Counting the bound states of a sum of exponentials

A particle in three dimensions has H = −∇² + V with V = −20e^(−2r) + 10e^(−3r) (ħ²/2m = 1). How many levels E₀ < E₁ < … lie below the continuum among s states? Also enclose the highest of them.

Bounds are rounded outwards (lower ones down, upper ones up). Gaps and percentages come from the rounded numbers as printed.

All levels below are those among s states. On u = rψ, with u(0) = 0, H acts as −u″ + Vu. Put z = 1 − e^(−r) ∈ (0, 1), so that z′ = 1 − z and V = −10 + 10z + 10z² − 10z³. The continuum starts at 0, which is also the min–max value of any level that doesn't exist.

The Hulthén potential V₀ = −4/z has levels eₙ = −(4 + (n + 1)²)²/(2n + 2)² while (n + 1)² < 4, and a continuum from −4. Since
  z(V − V₀ − 4) = 4 − 14z + 10z² + 10z³ − 10z⁴ = (1 − z)[10z(z − 1/2)² + 10(z − 5/8)² + 3/32] ≥ 0
min–max gives E₁ ≥ −4 + 4 = 0. So there is at most one level among s states.

Take u = (1 + 5z/3)φ with φ = z e^(−7r/6), so that u′/φ = 1/z + 7/6 − 95z/18. Averaging over the normalized φ², ⟨zⁿ⁺¹⟩/⟨zⁿ⟩ = 3(n + 3)/(3n + 16), so ⟨1/z²⟩ = 65/9, ⟨1/z⟩ = 13/6, ⟨z⟩ = 9/16, ⟨z²⟩ = 27/76, ⟨z³⟩ = 405/1672, ⟨z⁴⟩ = 729/4180 and ⟨z⁵⟩ = 2187/16720. Then
  norm = ⟨1 + 10z/3 + 25z²/9⟩ = 1 + 15/8 + 75/76 = 587/152
  kinetic = ⟨1/z² + 7/(3z) − 331/36 − 665z/54 + 9025z²/324⟩ = 65/9 + 91/18 − 331/36 − 665/96 + 475/48 = 581/96
  potential = ⟨−10 − 70z/3 + 140z²/9 + 460z³/9 − 50z⁴/9 − 250z⁵/9⟩ = −10 − 105/8 + 105/19 + 5175/418 − 405/418 − 6075/1672 = −4105/418
and E₀ ≤ (581/96 − 4105/418)/(587/152) < −0.9758. That is below 0, so the count among s states is exactly one.

For real W(r), integrating ‖u′ + Wu‖² by parts gives H = A†A + U, with A = d/dr + W and U = V + W′ − W² (it is enough to treat u that vanish near r = 0). As A†A ≥ 0, E₀ ≥ inf U, and a number lies under U if the difference can be written with no negative term. With W = a/z + b, U = −(a² + a)/z² + (a − 2ab)/z − b² − 10 + 10z + 10z² − 10z³, and inf U is largest near a = −1.00 and b = 2.03. For W = 2 − 1/z,
  W′ = 1/z² − 1/z and W² = 1/z² − 4/z + 4
  U = 3/z − 14 + 10z + 10z² − 10z³
  z(U + 9/5) = 3 − 61z/5 + 10z² + 10z³ − 10z⁴ = (z − 1/2)²[(1 − z)(10 + 10z) + 8/5] + (9/10)(z − 1/3)² ≥ 0
so E₀ ≥ −9/5 = −1.8.

So −1.8000 ≤ E₀ ≤ −0.9758, a gap of 84% of its binding energy. Numerically (uncertified) E₀ ≈ −0.97790. On the same scale the lower bound misses it by 84%, and the upper by 0.21%.